Random springs in a harmonic body-centred cubic lattice: the zero-point energy

Atoms of mass 1 on an infinite body-centred cubic lattice move in three dimensions. A spring along the unit vector d costs ½K(d·(x_i − x_j))², with K = 1 to first neighbours (4 springs per atom). Independently, with probability 1/4, each spring has its stiffness multiplied by 3.
Bound the quantum ground-state energy per atom, e, with ħ = 1.

Bounds and ranges, including those in percent, are rounded outwards (lower ends down, upper ends up). Gaps and other percentages come from the printed bounds.

Let ξ = 1 or 3 be the factor on a spring's stiffness, so that ξ_k = ⟨ξᵏ⟩ = 3/2, 3, 15/2, 21. With D the force-constant matrix in mass-weighted coordinates, e = ½ tr √D per atom. This is 2.2869 to 2.2899 if every ξ = 1, and 3.9610 to 3.9663 if every ξ = 3. It is jointly concave in the ξ's and, as a trace norm, jointly convex in their square roots. By Jensen's inequality, the uniform crystal with ξ = 3/2 gives e ≤ 2.805, and that with ξ = 1.399 ≤ ⟨√ξ⟩² gives e ≥ 2.704. The latter is also the energy of two pure domains, up to rounding, and in that form e ≥ 3/4 × 2.2869 + 1/4 × 3.9610 ≥ 2.705.

At most μ₀ = 3 modes per atom can have ω > 0. The moments μ_k = tr Dᵏ per atom are sums over closed walks on the springs. Staying on one has the weight K(1/m_i + 1/m_j), and stepping to another at the same atom ±K/m times the cosine of their angle. Using one spring j times brings a factor ξ_j:
μ₁ = 8ξ₁ = 12
μ₂ = 16ξ₂ + (40/3)ξ₁² = 78
μ₃ = 32ξ₃ + 80ξ₁ξ₂ + (80/9)ξ₁³ = 630
μ₄ = 64ξ₄ + (640/3)ξ₁ξ₃ + (3112/27)ξ₂² + (3856/27)ξ₁²ξ₂ − (176/27)ξ₁⁴ = 17137/3

Now 2e sums ω over the modes, and μ_k sums ω²ᵏ. By Hölder's inequality, e ≤ ½√(μ₀μ₁) ≤ 3.000 and e ≥ ½√(μ₁³/μ₂) ≥ 2.353. Polynomials that are nonnegative for ω ≥ 0 and have no odd power beyond ω, summed over the modes, do better:
(ω − 1.5)²(ω − 3)²(ω² + 9ω + 24.75) = ω⁶ − 27ω⁴ + 379.6875ω² − 820.125ω + 501.1875 ≥ 0, so 1640.25e ≤ 501.1875μ₀ + 379.6875μ₁ − 27μ₂ + μ₃, or e ≤ 2.795.
ω(ω − 2)²(ω − 3)²(31ω³ + 310ω² + 1111ω + 1500) = 31ω⁸ − 842ω⁶ + 8623ω⁴ − 50004ω² + 54000ω ≥ 0, so 108000e ≥ 50004μ₁ − 8623μ₂ + 842μ₃ − 31μ₄, or e ≥ 2.600.

Such polynomials with n double roots need the moments up to μ_2n, and the best roots are Gauss nodes. The moments are exact, from an expansion in the fluctuations of ξ with the listed number of terms.
n | μ_2n/μ_(2n−1) | terms | e ≥ | e ≤ | gap/upper bound | seconds from n − 1 to n
2 | 9.07 | 4053 | 2.608 | 2.793 | 6.6% | 0.01
3 | 10.2 | 69117 | 2.672 | 2.757 | 3.1% | 0.3
4 | 10.8 | 1161465 | 2.701 | 2.745 | 1.6% | 4
The moments haven't caught up with the lower bound from uniform crystals, and 2.705 ≤ e ≤ 2.745.

The random mixture lies at most 1.5% above two pure domains. At other probabilities, with n = 3 or the domains for the lower bound:
probability | μ₁ | μ₂ | e ≥ | e ≤ | excess over domains
0.1 | 9.6 | 48 | 2.454 (domains) | 2.489 | at most 1.5%
0.5 | 16 | 400/3 | 3.123 (domains) | 3.186 | at most 2.0%
0.75 | 20 | 586/3 | 3.542 (domains) | 3.594 | at most 1.5%
0.9 | 22.4 | 3536/15 | 3.793 (domains) | 3.830 | at most 0.96%